O(5) quantum rotors on the honeycomb bilayer

Each site of the infinite honeycomb bilayer (one layer directly above the other) has a unit vector n with 5 components, whose squared angular momentum L² has levels l(l + 3). A site has 3 in-plane bonds and 1 interlayer bond.
H = ½ Σ L_i² − (3/2) Σ_in-plane n_i·n_j − 3 Σ_interlayer n_i·n_j.
Bound the ground-state energy per site, e.

Bounds are rounded outwards (lower ones down, upper ones up). Gaps come from the printed bounds.

Write the coupling as −(15/4)n·γn, where the matrix γ has 0.2 on in-plane bonds and 0.4 on interlayer bonds. Then −1 ≤ γ ≤ 1, and dropping L² gives e ≥ −15/4. Next give each bond the share |γ_ij| of its ends' kinetic energy. Its ground state is rotation invariant, and there it is |γ_ij| times the pendulum L² − (15/2) cos θ, with cos θ = n_i·n_j, which is tridiagonal on the zonal harmonics C_l, since cos θ C_l = ((l + 3)C_(l+1) + l C_(l−1))/(2l + 3). Its off-diagonal entries are negative, so putting any positive numbers in place of the C_l bounds it by the least ratio of a row's value to its C_l. Successive ratios C_l/C_(l−1) = 0.295, 0.186, 0.128, 0.108, 1, 1, … give at least −2.213. The shares add up to ½ per site, so e ≥ −1.107.

Completing a square gives L_i² ≥ div F_i − F_i² for any tangent field F_i. For a matrix B = b(γ), let F_i be the part of (Bn)_i tangent to the sphere, and s = n_i·(Bn)_i. Then L_i² ≥ 4(B_ii − s) + s² − (Bn)_i², and s² − 4s ≥ −4. What is left of H is a quadratic form in unit vectors, which its extreme eigenvalue bounds, so
e ≥ 2 tr b − 2 − ½ max(b² + (15/2)γ),
with the trace taken per site and the maximum over −1 ≤ γ ≤ 1. Closed walks, with steps u = 0.2 and v = 0.4, give tr γ² = 3u² + v² = 0.28, tr γ⁴ = 15u⁴ + 18u²v² + v⁴ = 0.1648 and tr γ⁶ = 93u⁶ + 225u⁴v² + 45u²v⁴ + v⁶ = 0.113728, while tr γ = tr γ³ = tr γ⁵ = 0.
b = 2.7 − 1.39γ has tr b = 2.7 and b² + (15/2)γ = 7.29 − 0.006γ + 1.9321γ² ≤ 9.229, so e ≥ −1.215.
b = 2.84 − 1.47γ − 0.53γ² has tr b = 2.6916 and b² + (15/2)γ = 8.0656 − 0.8496γ − 0.8495γ² + 1.5582γ³ + 0.2809γ⁴ ≤ 8.206, so e ≥ −0.720.
b = 2.82 − 1.33γ − 0.52γ² − 0.3γ³ has tr b = 2.6744 and b² + (15/2)γ = 7.9524 − 0.0012γ − 1.1639γ² − 0.3088γ³ + 1.0684γ⁴ + 0.312γ⁵ + 0.09γ⁶ ≤ 7.953, so e ≥ −0.628.
The spherical model's b = √(7.5 − (15/2)γ) has tr b ≥ 2.6089 by Gauss quadrature, so e ≥ −0.533, which is the spin-wave energy less 2.

From above, independent rotors with |ψ|² = exp(κ cos θ) have ⟨cos θ⟩ = m(κ) = I_(5/2)(κ)/I_(3/2)(κ) and energy ½κm − (15/4)m². At κ = 2.9, m = 0.4778 and e ≤ −0.163. Let h = (15/2)γn. The Jastrow state |ψ|² = exp(½β Σ n·h) has, by parts, the energy (½β − ½)⟨n·h⟩. Take β = 0.4. Given the neighbours, n·h has the mean |h|m(β|h|). As m(x)/x falls, |h| ≤ 15/2, and ⟨h²⟩ ≥ 63/4 by Griffiths' inequality, ⟨n·h⟩ ≥ 2.1m(3) ≥ 1.02669, and e ≤ −0.308. Let |ψ|² be the distribution of the directions of Gaussian vectors, each component with covariance R = (15/2 + 0.34 − (15/2)γ)^(−1/2). Their correlation ρ ≥ 0.16510 and 0.27345 across bonds gives ⟨n_i·n_j⟩ = (128/(45π))ρ ₂F₁(½, ½; 7/2; ρ²) ≥ 0.14977 and 0.24893. The kinetic energy is ⅛ of the Fisher information under rotations, which forgetting the lengths can't raise. So it is at most (5/2)(R_ii (R⁻¹)_ii − 1) ≤ 0.37109, and e ≤ 0.37109 − 9/4 × 0.14977 − 3/2 × 0.24893 ≤ −0.339.

The table collects the lower bounds, by the degree of b. Gaps to −0.339 are relative to the best trial state's |e|, 0.339.
method | e ≥ | gap | seconds
single bonds | −1.107 | 227% | –
degree 1 | −1.215 | 258% | 0.005
degree 2 | −0.720 | 112% | 0.006
degree 3 | −0.628 | 85% | 0.009
degree 5 | −0.568 | 68% | 0.01
degree 8 | −0.543 | 60% | 0.05
square root | −0.533 | 57% | 0.1
So −0.533 ≤ e ≤ −0.339. Second-order perturbation theory gives −(3/2 × 9/4 + 1/2 × 9)/20 ≈ −0.394, which isn't excluded. Spin waves give −15/4 + 2 × 2.609 ≈ 1.47, above a trial state.

With N components, the coupling scaled as N(N − 1), and the better lower bound's gap relative to the size of the upper bound:
N | factor | e ≥ (bonds) | e ≥ (square root) | e ≤ | state | gap
2 | 0.1 | −0.118 | −0.088 | −0.032 | Jastrow | 175%
3 | 0.3 | −0.341 | −0.197 | −0.094 | Jastrow | 110%
9 | 3.6 | −3.91 | −1.70 | −1.33 | Gaussian | 28%
16 | 12 | −12.88 | −5.34 | −4.67 | Gaussian | 14%
32 | 49.6 | −52.83 | −21.28 | −19.92 | Gaussian | 6.8%